Error bounds on the dipole moment μ_z of BeF

BeF has a bond of 1.37 Å, with z pointing from Be to F. Ĥ is the Coulomb Hamiltonian of 9 electrons (4 more are frozen) in 8 orbitals: 3σ² 4σ² 1π⁴ 5σ¹ of Hartree–Fock (ROHF) in cc-pVTZ, and the 3 virtual combinations closest to the ANO-RCC-MB space. Its rounded integrals define a finite-basis problem, not the continuum one. Energies are in mEh, with totals counted from E(ROHF) = −114.159 Eh. The spin-averaged Fock levels are 3σ −1552 (87% on F), 4σ −688 (97% on F), 1π −629 (95% on F), 5σ −136 (100% on Be), 2π 158 (95% on Be) and 6σ 413 (84% on Be). Percentages are uncertified weights of orbitals on atoms and, below, of vectors in excitations i → a of the ROHF determinant (only the largest are listed).

ψ is the lowest of 616 ²A₁ states (in C₂v), and A is the dipole moment μ_z, Σqz over all charges q, about the centre of nuclear charge (in D). Operators are projected on these states. Enclose ⟨A⟩ in ψ from the means E, a and standard deviations σ, Δ of Ĥ, A in trial states φ: configuration interaction truncated by excitation rank. A sharp floor under the second level may be used. Bounds are rounded outwards. Widths are taken from the printed bounds; other table entries, intermediate steps and diagnostics use unrounded values.

As an exception, ratios quoted in the text come from the printed numbers. Bounds on sin θ are rounded up, and the worst-case cos θ down.

The one-electron matrix of A has the rounded eigenvalues −3.58, −1.93 (×2), −0.81, 1.46, 4.73 (×2), 8.66, and the frozen electrons add 5.06. Filling the unrounded ones from either end with 5 up spins and 4 down spins gives A₋ = −10 ≤ A ≤ A₊ = 43.5. Shell by shell, ROHF gives 5.060 (frozen electrons) − 2×1.676 (3σ) − 2×1.989 (4σ) − 4×1.731 (1π) + 7.910 (5σ) ≈ −1.3. The determinant's Δ² = 2.32² (5σ → 6σ) + 4×1.12² (1π → 2π) + 2×1.18² (4σ → 6σ) + 0.423² (4σ → 5σ) + … ≈ 3.67², and its σ² = 188² is 28% 3σ 1π → 2π 6σ, 26% 1π² → 2π² and 14% 4σ 1π → 2π 6σ. The second ²A₁ level (68% 4σ → 5σ), rounded down, is β = 351. A verified Cholesky factorization of Ĥ − β plus a rank-one term proves that only ψ lies below it (this step needs the whole matrix, and is not timed below).

Write ψ = φ cos θ + χ sin θ, with χ ⊥ φ. Any admixture of levels above β adds to the spread of φ's energy, so (Temple, Eckart) tan θ ≤ σ/(β − E), which for CIS is 188.1/(351 + 0.4): at worst, sin θ = 0.4720 and cos θ = 0.8815. If B ⪰ 0 has mean b in φ, Cauchy–Schwarz gives ⟨B⟩ ≥ ⟨ψ|B|φ⟩²/b ≥ (b cos θ − Δ sin θ)²/b for a positive bracket (Weinhold). Here a = −1.27 and Δ = 3.679. For B = A + 10 the bracket is 8.73×0.8815 − 3.679×0.4720 = 5.96, so ⟨A⟩ ≥ −10 + 5.96²/8.73 ≈ −6.0. For B = 43.5 − A the bracket is 44.77×0.8815 − 3.679×0.4720 = 37.73, so ⟨A⟩ ≤ 43.5 − 37.73²/44.77 ≈ 12.

The same steps for each trial state, with the milliseconds taken to find it, give:
φ | dimension | ms | E | σ | a | Δ | sin θ ≤ | lower | upper
ROHF | 1 | <0.1 | 0.0 | 188 | −1.29 | 3.67 | 0.472 | −6.0 | 11.7
CIS | 12 | 0.2 | −0.4 | 188 | −1.27 | 3.68 | 0.472 | −6.0 | 11.7
CISD | 79 | 0.3 | −19.6 | 68.0 | −0.95 | 3.67 | 0.181 | −2.6 | 1.8
CISDT | 258 | 2 | −20.9 | 9.87 | −0.98 | 3.63 | 0.0266 | −1.18 | −0.75
CISDTQ | 478 | 7 | −20.9 | 6.18 | −0.98 | 3.63 | 0.0167 | −1.10 | −0.84
CISDTQ5 | 588 | 11 | −20.9 | 1.15 | −0.975 | 3.63 | 0.00309 | −0.998 | −0.952
CISDTQ56 | 614 | 13 | −20.9 | 0.0243 | −0.97482 | 3.63 | 6.54×10⁻⁵ | −0.97529 | −0.97434

The ROHF value, −1.285908, is first excluded by CISDT, and CISDTQ56 proves that correlation in this space raises ⟨A⟩ by 0.31061 to 0.31157 D. ⟨A⟩ is negative, as CISDT is the first to prove, so that the F end is the negative one. The width at CISDTQ56 is 0.31% of 0.311, the distance from ROHF's −1.286 to the uncertified true −0.975.

Diagonalization (uncertified) gives E₀ = −20.95 and ⟨A⟩ = −0.974815, and locates the slack. For some of the trial states, the table compares the bound on sin θ that an exact E₀ would allow with the true value, and then shows what the error χ is made of and how much it changes ⟨A⟩:
φ | E − E₀ | Eckart's √((E − E₀)/(β − E₀)) | true sin θ | χ | unsigned cosine of χ and (A − a)φ | linear term, sin 2θ ⟨χ, Aφ⟩ | ⟨A⟩ − a
CIS | 21 | 0.24 | 0.13 | 79% doubles | 0.24 | 0.23 | 0.30
CISD | 1.4 | 0.062 | 0.025 | 82% triples | 0.16 | −0.029 | −0.023
CISDT | 0.022 | 0.0077 | 0.0024 | 76% quadruples | 0.064 | 0.0011 | 0.0012
CISDTQ | 0.0062 | 0.0041 | 0.0011 | 90% 5-fold excitations | 0.027 | 0.00021 | 0.00023
CISDTQ5 | 0.00016 | 0.00066 | 0.00014 | 95% 6-fold excitations | 0.00099 | 1.0×10⁻⁶ | 1.5×10⁻⁶

At CISD, the bound on sin θ is 7.2 times the truth: it allows for an error only 372 above E₀, while the root-mean-square excitation is 2760. For CISD, (A − a)φ is 94% singles and χ mainly triples, and taking the two as parallel overstates the linear term 6.2-fold.

With CISDTQ56's sin θ ≤ 6.54×10⁻⁵, other observables are bounded too:
observable | range | ROHF | a | Δ | lower | upper
quadrupole moment Θ_zz, ½Σq(3z² − r²) over all charges q, about the centre of nuclear charge (in ea₀²) | [−23, 10.2] | −2.474 | −2.3363 | 5.02 | −2.3370 | −2.3356
Be–F midpoint density, the density of all electrons halfway between those nuclei (in a₀⁻³) | [0.003, 0.264] | 0.2565 | 0.2553281 | 0.0326 | 0.2553238 | 0.2553324

Varying Be–F, with new orbitals, CISDTQ56 gives:
Be–F | β − E | σ | sin θ ≤ | range | a | Δ | lower | upper
1.20 Å | 421 | 0.0122 | 2.89×10⁻⁵ | [−9.4, 38.9] | −0.27209 | 3.50 | −0.27230 | −0.27189
1.37 Å | 372 | 0.0243 | 6.54×10⁻⁵ | [−10, 43.5] | −0.97482 | 3.63 | −0.97529 | −0.97434
1.60 Å | 295 | 0.0295 | 9.99×10⁻⁵ | [−11, 49.6] | −1.9793 | 3.86 | −1.9801 | −1.9784
1.80 Å | 230 | 0.0232 | 0.000101 | [−12, 54.9] | −2.8549 | 4.10 | −2.8558 | −2.8540
2.20 Å | 125 | 0.00748 | 6.01×10⁻⁵ | [−13.9, 65.6] | −4.4233 | 4.78 | −4.4239 | −4.4226

So ⟨A⟩ falls at each step from 1.20 Å to 2.20 Å.